Choosing moments to bound the energy of divinyl ether in the Pariser–Parr–Pople model

The molecule is C₄H₆O, with the SMILES C=COC=C. Its five heavy atoms, numbered in that order, have one π orbital each, and the four bonds are 1–2–3–4–5. The Hamiltonian is H = −t Σ hᵢⱼ + Σ εᵢnᵢ + U Σ nᵢ↑nᵢ↓ + Σ Vᵢⱼ(nᵢ − zᵢ)(nⱼ − zⱼ), where hᵢⱼ = Σσ (c†ᵢσ cⱼσ + h.c.) hops along a bond. Here t = 2.4 eV and U = 8 eV. The site energy εᵢ is −10 eV on oxygen 3, and 0 elsewhere. The core charge zᵢ is 2 on atom 3, and 1 elsewhere. The geometry is idealized as flat, with bonds of 1.4 Å and 120° angles; 1–2–3–4 and 2–3–4–5 are trans. The last sum has each pair of atoms once. At r Å apart, Vᵢⱼ is the screened form U/(2√(1 + 0.6117r²)) rounded to 0.01 eV, which at the shortest distances gives 2.70 eV at 1.40 Å, 1.87 eV at 2.42 Å and 1.31 eV at 3.70 Å.

E₀ is the lowest energy of this finite lattice model with six π electrons. Which of 12 families of constraints raise a lower bound on it most cheaply?

Bounds are rounded outwards (lower ones down, upper ones up). Unless stated otherwise, gaps and percentages come from the printed numbers.

The Hückel levels are −11.090, −2.400, −1.798, 2.400 and 2.888 eV, so six free electrons close a shell below a gap of 4.198 eV, at a total of −30.58 eV. With the interaction, the best determinant found, which breaks spin symmetry with |n↑ − n↓| up to 0.39, gives E₀ ≤ −17.8083 eV, and a numerical eigenvector of spin 0 over 100 determinants gives E₀ ≤ −19.0158 eV. Their difference, 1.2075 eV, serves as the correlation energy.

A ground state makes the matrix ⟨A†B⟩ positive semidefinite for A, B in any list of operators, and has ⟨A†(Σnᵢ − 6)⟩ = 0, so the least ⟨H⟩ under these conditions is a lower bound. The first list has 1, cᵢσ, nᵢ, nᵢ↑nᵢ↓, cᵢ↑cᵢ↓, the spins Sᵢ and their adjoints. Averaging over spin rotations and the symmetry (1↔5, 2↔4) leaves 46 unknown moments, and the bound is −22.8014 eV. No state has the optimal moments found. They make atom 1 empty, single and double with probabilities p₀ = 0.000, p₁ = 0.996 and p₂ = 0.004, for which Cauchy–Schwarz limits |⟨h₁₂⟩| to √(8p₁)(√p₀ + √p₂) = 0.18, yet they have 1.93.

At atom 2 the equations of motion are
  [c₂↑, H] = −2.4c₁↑ − 2.4c₃↑ + 8n₂↓c₂↑ + φc₂↑,
  [n₂↓c₂↑, H] = 8n₂↓c₂↑ + φn₂↓c₂↑ − 2.4(n₂↓c₁↑ − S⁻₂c₁↓ + c†₁↓c₂↑c₂↓) − 2.4(n₂↓c₃↑ − S⁻₂c₃↓ + c†₃↓c₂↑c₂↓),
where φ = 2.7(n₁ − 1) + 2.7(n₃ − 2) + 1.87(n₄ − 1) + 1.31(n₅ − 1) is the potential of the other atoms.
They suggest some of these 12 candidates, each taken together with adjoints, spin-rotated images and i ↔ j:
- Hubbard operators: nᵢ↓cᵢ↑ on the 5 atoms
- hops: Σσ c†ᵢσ cⱼσ on the 4 bonds
- spin-flip hops: c†ᵢ↑cⱼ↓ on the 4 bonds
- spin-dressed electrons: Sᶻᵢcⱼ↑ + S⁻ᵢcⱼ↓ on the 4 bonds
- charge-dressed electrons: nᵢcⱼ↑ on the 4 bonds
- pair-dressed holes: c†ⱼ↓cᵢ↑cᵢ↓ on the 4 bonds
- electron triples: cᵢ↑cᵢ↓cⱼ↑ on the 4 bonds
- distant spin dressings: Sᶻᵢcₖ↑ + S⁻ᵢcₖ↓ on the 3 pairs i, k two bonds apart
- distant pair dressings: c†ₖ↓cᵢ↑cᵢ↓ on the 3 pairs i, k two bonds apart
- three-site operators: the spin-½ parts of c†cc, one factor per atom, on the 3 connected triples
- two-site density matrices: ρ ⪰ 0 on the 4 bonds
- stationarity conditions: ⟨[H, A†B]⟩ = 0, true of any eigenstate, for A and B of the form cᵢ↑ or nᵢ↓cᵢ↑

Each round tries every candidate left. The table gives the share of the remaining gap that it closes, and in brackets the moments that it adds. Of those that close at least 2% and a third of the round's largest share, the best per added moment is kept. A row ends when its family is kept. We stop after six rounds. Figures for sets whose bounds aren't printed use unrounded values.

candidate | round 1 | round 2 | round 3 | round 4 | round 5 | round 6
Hubbard operators | 92% (16) | 72% (10)
hops | 72% (24) | 43% (20) | 40% (20)
spin-flip hops | 46% (18) | 17% (14) | 0% (14) | 27% (12)
spin-dressed electrons | 0% (31) | 72% (25) | 37% (37) | 73% (37) | 70% (32) | 58% (42)
charge-dressed electrons | 82% (31) | 53% (25) | 54% (37) | 53% (34) | 43% (32) | 40% (47)
pair-dressed holes | 89% (28) | 56% (24) | 24% (36) | 39% (34) | 39% (32) | 32% (43)
electron triples | 0.1% (23) | 0% (19) | 0% (19) | 0% (19) | 0% (17) | 0.1% (17)
distant spin dressings | 0% (21) | 0% (21) | 22% (25) | 35% (25) | 49% (20)
distant pair dressings | 4% (19) | 1% (19) | 2% (25) | 6% (25) | 3% (25) | 4% (33)
three-site operators | 0% (76) | 0.1% (76) | 26% (99) | 44% (85) | 68% (76) | 63% (114)
two-site density matrices | 81% (6)
stationarity conditions | 0% (18) | 0% (18) | 0% (18) | 0.2% (16) | 1% (16) | 0.4% (16)

round | added | moments | largest block | seconds for the kept set | E₀ ≥ | gap/correlation energy
1 | two-site density matrices | 52 | 6 | 0.1 | −19.7308 | 59%
2 | Hubbard operators | 62 | 6 | 0.1 | −19.2165 | 17%
3 | hops | 82 | 10 | 0.1 | −19.1367 | 10%
4 | spin-flip hops | 94 | 10 | 0.1 | −19.1041 | 7.3%
5 | distant spin dressings | 114 | 10 | 0.1 | −19.0608 | 3.7%
6 | spin-dressed electrons | 156 | 13 | 0.2 | −19.0347 | 1.6%

The spin-dressed electrons work together with the two-site density matrices: they raise the bound by under 0.001 eV in round 1, but by 0.518 eV in round 2. Once the two-site density matrices are in, the gain from Hubbard operators falls from 3.498 eV to 0.5143 eV. Leaving one family out of the final set multiplies its gap by 1.45 (two-site density matrices), 2.00 (Hubbard operators), 6.1 (hops), 1.35 (spin-flip hops), 1.42 (distant spin dressings) and 2.4 (spin-dressed electrons).

Here are some uncertified moments of the optima found, beside the symmetry-averaged trial state's. Spin correlations are left out where the energy needn't fix them yet.

moment | round 1 | round 2 | round 6 | trial state
⟨n₁⟩ | 1.074 | 1.069 | 1.065 | 1.063
⟨n₂⟩ | 1.028 | 1.014 | 1.008 | 1.008
⟨n₃⟩ | 1.795 | 1.835 | 1.854 | 1.857
⟨n₁↑n₁↓⟩ | 0.163 | 0.167 | 0.168 | 0.167
⟨n₂↑n₂↓⟩ | 0.140 | 0.153 | 0.151 | 0.151
⟨n₃↑n₃↓⟩ | 0.795 | 0.836 | 0.856 | 0.860
⟨h₁₂⟩ | 1.594 | 1.669 | 1.689 | 1.695
⟨h₂₃⟩ | 0.766 | 0.603 | 0.554 | 0.543
⟨S₁·S₂⟩ | – | – | −0.506 | −0.508
⟨S₂·S₃⟩ | – | – | −0.025 | −0.023

The mean occupations per one-electron orbital, each rounded on its own, are:

level | round 1 | round 2 | round 6 | trial state
−11.090 | 1.989 | 1.986 | 1.987 | 1.987
−2.400 | 1.873 | 1.911 | 1.892 | 1.891
−1.798 | 1.886 | 1.841 | 1.876 | 1.878
2.400 | 0.127 | 0.176 | 0.131 | 0.129
2.888 | 0.125 | 0.087 | 0.115 | 0.115

With the multipliers checked in interval arithmetic, the families kept give −19.0347 ≤ E₀ ≤ −19.0158 eV.